The ground-state spin of Mn₁₁Fe₂ as a 13-site fragment of the face-centred cubic lattice

Sites 1…8, 11, 12, 13 are Mn²⁺ (s = 5/2); sites 9, 10 are Fe³⁺ (s = 5/2). H = Σ J Sᵢ·Sⱼ over 20 bonds (model values, cm⁻¹):
J = 10 on 1–9, 2–10, 3–9, 4–10, 7–9, 7–10, 9–12, 10–13
J = 4 on 1–3, 2–4, 3–5, 3–8, 4–6, 4–11, 5–8, 6–11
J = 3 on 1–7, 2–7, 7–12, 7–13
Without diagonalizing, which total spin from 1/2 to 65/2 has the least energy E(S)? M is the total Sᶻ.

Bounds are rounded outwards (lower ones down, upper ones up). Differences and the percentage come from the printed bounds.

Lieb–Mattis fails on the loop 1–3–9–1, with its 3 antiferromagnetic bonds. A best collinear state turns 5, 6, 9, 10 down and frustrates 1–3, 1–7, 2–4, 2–7, 3–8, 4–11, 7–12, 7–13, for an energy −775 + 2×175 = −425 and |M| = 25/2. Others tie with it at |M| = 5/2 and 15/2. A matrix-product state certifies E(15/2) ≤ −523.36. Any sector with a lower bound above that is out.

Split H − 21M into solvable pieces, whose minima add up to a lower bound. S(A) sums the spins on the sites A, and a ⊗ b → c gives the sizes of two spins and of their sum. M′ is a piece's own M:
  3 S₉·S(1,12) − 10.5M′ is least at 5/2 ⊗ 5 → 5/2: 3×(−15) − 10.5×(5/2) = −71.25; likewise S₁₀·S(2,13)
  2 S₉·S(3,7) is least at 5/2 ⊗ 5 → 5/2: 2×(−15) = −30; likewise S₁₀·S(4,7)
  2 S₉·S(3,12) is least at 5/2 ⊗ 5 → 5/2: 2×(−15) = −30; likewise S₁₀·S(4,13)
  2 S₉·S(3,7,12) is least at 5/2 ⊗ 15/2 → 5: 2×(−21.25) = −42.5; likewise S₁₀·S(4,7,13)
  2 S(1,3,9)² is least at spin 1/2: 2×0.75 = 1.5; likewise S(2,4,10)²
  1.5 S(1,7,9)² − 4.5M′ is least at spin 1/2: 1.5×0.75 − 4.5×(1/2) = −1.125; likewise S(2,7,10)²
  2 S(3,5,8)² − 21M′ is least at spin 9/2: 2×24.75 − 21×(9/2) = −45; likewise S(4,6,11)²
  1.5 S(7,9,12)² − 6M′ is least at spin 3/2: 1.5×3.75 − 6×(3/2) = −3.375; likewise S(7,10,13)²
Bonds in several pieces get their full J: 4 + 2×3 = 10 on 1–9; 4 + 3×2 = 10 on 3–9; 2×3 + 2×2 = 10 on 7–9, 9–12 (and bonds equivalent by symmetry). The pieces' fields total 10.5 + 4.5 = 15 on 1, 2; 21 on 3, 4, 5, 6, 8, 11; 2×6 + 2×4.5 = 21 on 7; 10.5 + 6 + 4.5 = 21 on 9, 10; 10.5 + 6 = 16.5 on 12, 13. The field missing on single spins costs at most 2×6×(5/2) + 2×4.5×(5/2) = 52.5. Subtract the squares' s(s+1) terms, 367.5. The sum is −2×71.25 − 2×30 − 2×30 − 2×42.5 + 2×1.5 − 2×1.125 − 2×45 − 2×3.375 − 52.5 − 367.5 = −863.5, so at M = S, E(S) ≥ −863.5 + 21S. That reaches −523.36 at S ≈ 16.20, and excludes S ≥ 33/2.

A moment bound minimizes ⟨H⟩ requiring only ⟨O†O⟩ ≥ 0 for spin polynomials O of a given degree (at degree 3, scalars and vectors on connected sites), and that S² acts as S(S+1) in the moments used. Optimality adds two facts about a sector's lowest state: ⟨[H, Sᵢ·Sⱼ×Sₖ]⟩ = 0, and ⟨[O, [H, O]]⟩ ≥ 0 for O = Σ c Sᵢ·Sⱼ. Certified bounds on E(S) (costs are for S = 15/2), with a dash where one wasn't run:
S | multiplets | degree 1 (31 moments, <0.1 s) ≥ | degree 2 (934, 2 s) ≥ | + optimality (934, 2 s) ≥ | + degree 3 (3468, 15 s) ≥ | trial ≤
1/2 | 2.1×10⁷ | −630.46 | −525.68 | −525.08 | – | –
3/2 | 4.0×10⁷ | −632.29 | −526.63 | −526.16 | – | −521.17
5/2 | 5.6×10⁷ | −633.49 | −527.20 | −526.81 | −523.80 | −522.00
7/2 | 6.9×10⁷ | −634.19 | −527.48 | −527.16 | −524.37 | −522.40
9/2 | 7.7×10⁷ | −634.42 | −527.58 | −527.30 | −524.71 | −522.43
11/2 | 8.1×10⁷ | −634.42 | −527.62 | −527.32 | −524.89 | −522.34
13/2 | 8.0×10⁷ | −634.42 | −527.60 | −527.20 | −524.85 | −522.57
15/2 | 7.6×10⁷ | −634.42 | −527.01 | −526.50 | −524.12 | −523.36
17/2 | 6.9×10⁷ | −633.59 | −524.74 | −524.25 | −522.04 | −521.39
19/2 | 6.1×10⁷ | −631.11 | −520.34 | – | – | –
21/2 | 5.1×10⁷ | −626.94 | −513.88 | – | – | –
23/2 | 4.2×10⁷ | −621.04 | −505.44 | – | – | –
25/2 | 3.3×10⁷ | −613.39 | −494.93 | – | – | –
27/2 | 2.5×10⁷ | −603.92 | −482.29 | – | – | –
29/2 | 1.8×10⁷ | −592.59 | −467.69 | – | – | –
31/2 | 1.3×10⁷ | −579.34 | −451.15 | – | – | –
The spins not listed are already excluded.

Degree 1 removes none; degree 2 removes S = 19/2 to 31/2; optimality removes none; degree 3 removes S = 17/2. E(15/2) is enclosed to 0.76 cm⁻¹ (0.15% of 523.36). The bounds don't decide among S = 1/2 to 15/2. The trial energy for S = 13/2 is 0.79 cm⁻¹ above that for 15/2, and E(13/2) is enclosed to 2.28.

Uncertified mean ⟨Sᶻᵢ⟩ at M = S = 15/2 in the last relaxation (trial state in brackets): 2.27 (2.27) on {1,2}, 1.54 (1.58) on {3,4}, −0.58 (−0.59) on {5,6,8,11}, 1.47 (1.46) on {7}, −1.90 (−1.93) on {9,10}, 2.26 (2.29) on {12,13}. Over all sites they add up to M, apart from rounding.